Handy–Bessis bounds for the potential −2/r + 6r + r² (three dimensions, ℓ = 0)

A particle in three dimensions has H = ½p² + V(r), with V = −2/r + 6r + r² and ħ = m = 1. Its angular momentum is ℓ = 0. Bound the lowest level of this sector, E₀.

Bounds, including derived ones, are rounded outwards (lower ones down, upper ones up). Widths and widening factors come from the printed numbers.

The reduced radial function u obeys −0.5u″ + Uu = Eu, with U = V, and vanishes at the origin like r. The lowest state has no node, so μₜ = ∫rᵗ Gu dr, with G = r, are the moments of a positive measure. For a test function Gh, (H − E)Gh = GR with
  R = −0.5h″ − r⁻¹h′ + (r² + 6r − 2r⁻¹ − E)h.
At E = E₀, ∫GRu dr = 0. Taking h = rᵗ gives
  μₜ₊₂ + 6μₜ₊₁ − Eμₜ − 2μₜ₋₁ − 0.5t(t + 1)μₜ₋₂ = 0
With μ₀ = 1, in terms of E, μ₁ and μ₋₁,
  μ₂ = E − 6μ₁ + 2μ₋₁
  μ₃ = 2 − 6E + 36μ₁ + Eμ₁ − 11μ₋₁
  μ₄ = −9 + 36E + E² − 214μ₁ − 12Eμ₁ + 66μ₋₁ + 2Eμ₋₁
  μ₅ = 54 − 212E − 12E² + 1278μ₁ + 108Eμ₁ + E²μ₁ − 392μ₋₁ − 23Eμ₋₁

Their Hankel matrix must be positive, also when weighted by r⁻¹. For instance,
  μ₂ − μ₁² = E − 6μ₁ + 2μ₋₁ − μ₁² ≥ 0
  μ₁μ₃ − μ₂² = −E² + 2μ₁ + 6Eμ₁ − 4Eμ₋₁ + Eμ₁² + 13μ₁μ₋₁ − 4μ₋₁² ≥ 0
Where that fails, some h has R > 0, which the integral above forbids at E₀. At E = 1.3,
  h = r⁴ − 6r³ + 14r² − 15r + 6.3
  h′ = 4r³ − 18r² + 28r − 15
  h″ = 12r² − 36r + 28
  R = r⁶ − 23.3r⁴ + 74.8r³ − 99.9r² + 65.3r − 20.19 + 2.4r⁻¹
R is positive for r > 0, with minimum 0.099 at r ≈ 0.929. As h > 0 too, the local energy E + R/h exceeds E, and E₀ > 1.3 (Barta).
At E = 3,
  h = r⁴ + 20r³ − 100r² + 156r − 79
  h′ = 4r³ + 60r² − 200r + 156
  h″ = 12r² + 120r − 200
  R = r⁶ + 26r⁵ + 17r⁴ − 506r³ + 1107r² − 862r + 225 + 2r⁻¹
R is positive for r > 0, with minimum 1.9 at r ≈ 0.712. Here h changes sign at r ≈ 1.12. Kept only where h < 0, so that hR < 0, the test function is a trial state of energy below E, so E₀ < 3.
The table has the best bounds found as more moments are used, each with an exactly checked h. Diagonalization guides the search for E. The interval's width is relative to the first excitation energy in this sector, E₁ − E₀ ≈ 7.31.

moments up to | matrix size | E₀ | width | seconds
r² | 2 | none | — | 0.02
r⁴ | 3 | ≥ −3.0 | — | 0.04
r⁶ | 4 | [1.42, 2.7] | 0.18 | 0.04
r⁸ | 5 | [1.44, 1.77] | 0.045 | 0.04
r¹⁰ | 6 | [1.647, 1.668] | 0.0029 | 0.04
r¹² | 7 | [1.6589, 1.6655] | 9.0×10⁻⁴ | 0.04
r¹⁴ | 8 | [1.66050, 1.66086] | 4.9×10⁻⁵ | 0.06
r¹⁶ | 9 | [1.66057, 1.660671] | 1.4×10⁻⁵ | 0.06
r²⁰ | 11 | [1.66065090, 1.6606521] | 1.6×10⁻⁷ | 0.09

With moments up to r⁸: leaving out the matrix weighted by r⁻¹ widens the interval to [−8.1, 3.5], by a factor of 35. Any positive factor may multiply both the measure and the test function, which changes the recursion. With moments up to r⁸, and factors scaled to the diagonalized state's size:

factor | E₀ | width
exp(−1.3r) | [1.635, 1.694] | 0.0081
exp(−3r) | [1.649, 1.6653] | 0.0022
exp(−10r) | [−2.5, 2.2] | 0.64
exp(−r²) | ≤ 4.4 | —
exp(−3r²) | ≤ 1.667 | —
exp(−7r²) | ≤ 2.13 | —

With the factor exp(−3r),
  R = −0.5h″ + (3 − r⁻¹)h′ + (r² + 6r − 4.5 + r⁻¹ − E)h
  μₜ₊₂ + 6μₜ₊₁ − [4.5 + E]μₜ + (3t + 1)μₜ₋₁ − 0.5t(t + 1)μₜ₋₂ = 0
At E = 1.62,
  h = r⁴ − 1.6r³ − r² + 1.52r + 1.56
  h′ = 4r³ − 4.8r² − 2r + 1.52
  h″ = 12r² − 9.6r − 2
  R = r⁶ + 4.4r⁵ − 16.72r⁴ + 18.312r³ − 9.2r² + 2.6576r − 0.4672 + 0.04r⁻¹
R is positive for r > 0, with minimum 0.0057 at r ≈ 0.289. Also h > 0, so E₀ > 1.62.
At E = 1.667,
  h = r⁶ − 2r⁵ − 3r⁴ + 6.77r³ + 5.3r² − 7.39r − 7.37
  h′ = 6r⁵ − 10r⁴ − 12r³ + 20.31r² + 10.6r − 7.39
  h″ = 30r⁴ − 40r³ − 36r² + 40.62r + 10.6
  R = r⁸ + 4r⁷ − 21.167r⁶ + 20.104r⁵ + 11.421r⁴ − 26.34059r³ + 13.3049r² − 2.16587r − 0.00921 + 0.02r⁻¹
R is positive for r > 0, with minimum 0.0025 at r ≈ 0.202. Here h changes sign at r ≈ 1.75, so E₀ < 1.667.

moments up to | E₀ with this factor | width | seconds
r² | ≥ 0.5 | — | 0.01
r⁴ | [0.6, 1.83] | 0.17 | 0.02
r⁶ | [1.634, 1.83] | 0.027 | 0.03
r⁸ | [1.649, 1.6653] | 0.0022 | 0.03
r¹⁰ | [1.66022, 1.6613] | 1.5×10⁻⁴ | 0.04
r¹² | [1.660633, 1.66072] | 1.2×10⁻⁵ | 0.04
r¹⁴ | [1.660642, 1.6606518] | 1.3×10⁻⁶ | 0.05
r¹⁶ | [1.66065090, 1.6606517] | 1.1×10⁻⁷ | 0.06

Perturbation theory about the Coulomb potential −3/r, whose lowest state is r exp(−3r), multiplies that state by 1 + h₁ + h₂ + …, with
  h₁ = (9r − 10r² − r³)/9
  h₂ = (12850r² − 23330r³ + 16695r⁴ + 3708r⁵ + 180r⁶)/29160
Its partial sums, of the terms as rounded, compare with the best bounds on E₀ as follows.

order | energy term | sum | (sum − nearer bound)/(E₁ − E₀)
0 and 1 | 11/6 ≈ 1.833 | 1.833 | 0.024
2 | −313/972 ≈ −0.322 | 1.511 | −0.020
3 | 34757/78732 ≈ 0.441 | 1.952 | 0.040
4 | ≈ −1.097 | 0.855 | −0.11
5 | ≈ 3.623 | 4.478 | 0.39
6 | ≈ −14.857 | −10.379 | −1.6

Let E* be the lowest level for ℓ = 1. With test functions r² exp(−3r) h,
  R = −0.5h″ + (3 − 2r⁻¹)h′ + (r² + 6r − 4.5 + 4r⁻¹ − E)h
  μₜ₊₂ + 6μₜ₊₁ − [4.5 + E]μₜ + (3t + 4)μₜ₋₁ − 0.5t(t + 3)μₜ₋₂ = 0
  μ₂ = 4.5 + E − 6μ₁ − 4μ₋₁
  μ₃ = −34 − 6E + 40.5μ₁ + Eμ₁ + 26μ₋₁
  μ₄ = 229.25 + 45E + E² − 280μ₁ − 12Eμ₁ − 174μ₋₁ − 4Eμ₋₁
At E = 6.96,
  h = r⁴ − 3r³ + 1.3r² + 1.7r + 0.97
  h′ = 4r³ − 9r² + 2.6r + 1.7
  h″ = 12r² − 18r + 2.6
  R = r⁶ + 3r⁵ − 28.16r⁴ + 59.88r³ − 56.728r² + 26.338r − 5.7162 + 0.48r⁻¹
R is positive for r > 0, with minimum 0.0082 at r ≈ 0.720. Also h > 0, so E* > 6.96.
At E = 7.5,
  h = r² − 1.6r − 0.2
  h′ = 2r − 1.6
  h″ = 2
  R = r⁴ + 4.4r³ − 21.8r² + 28r − 13.8 + 2.4r⁻¹
R is positive for r > 0, with minimum 0.085 at r ≈ 1.21. Here h changes sign at r ≈ 1.72, so E* < 7.5.
Moments up to r¹⁶ put E* in [7.0235267, 7.023534], and E* − E₀ in [5.3628750, 5.3628831].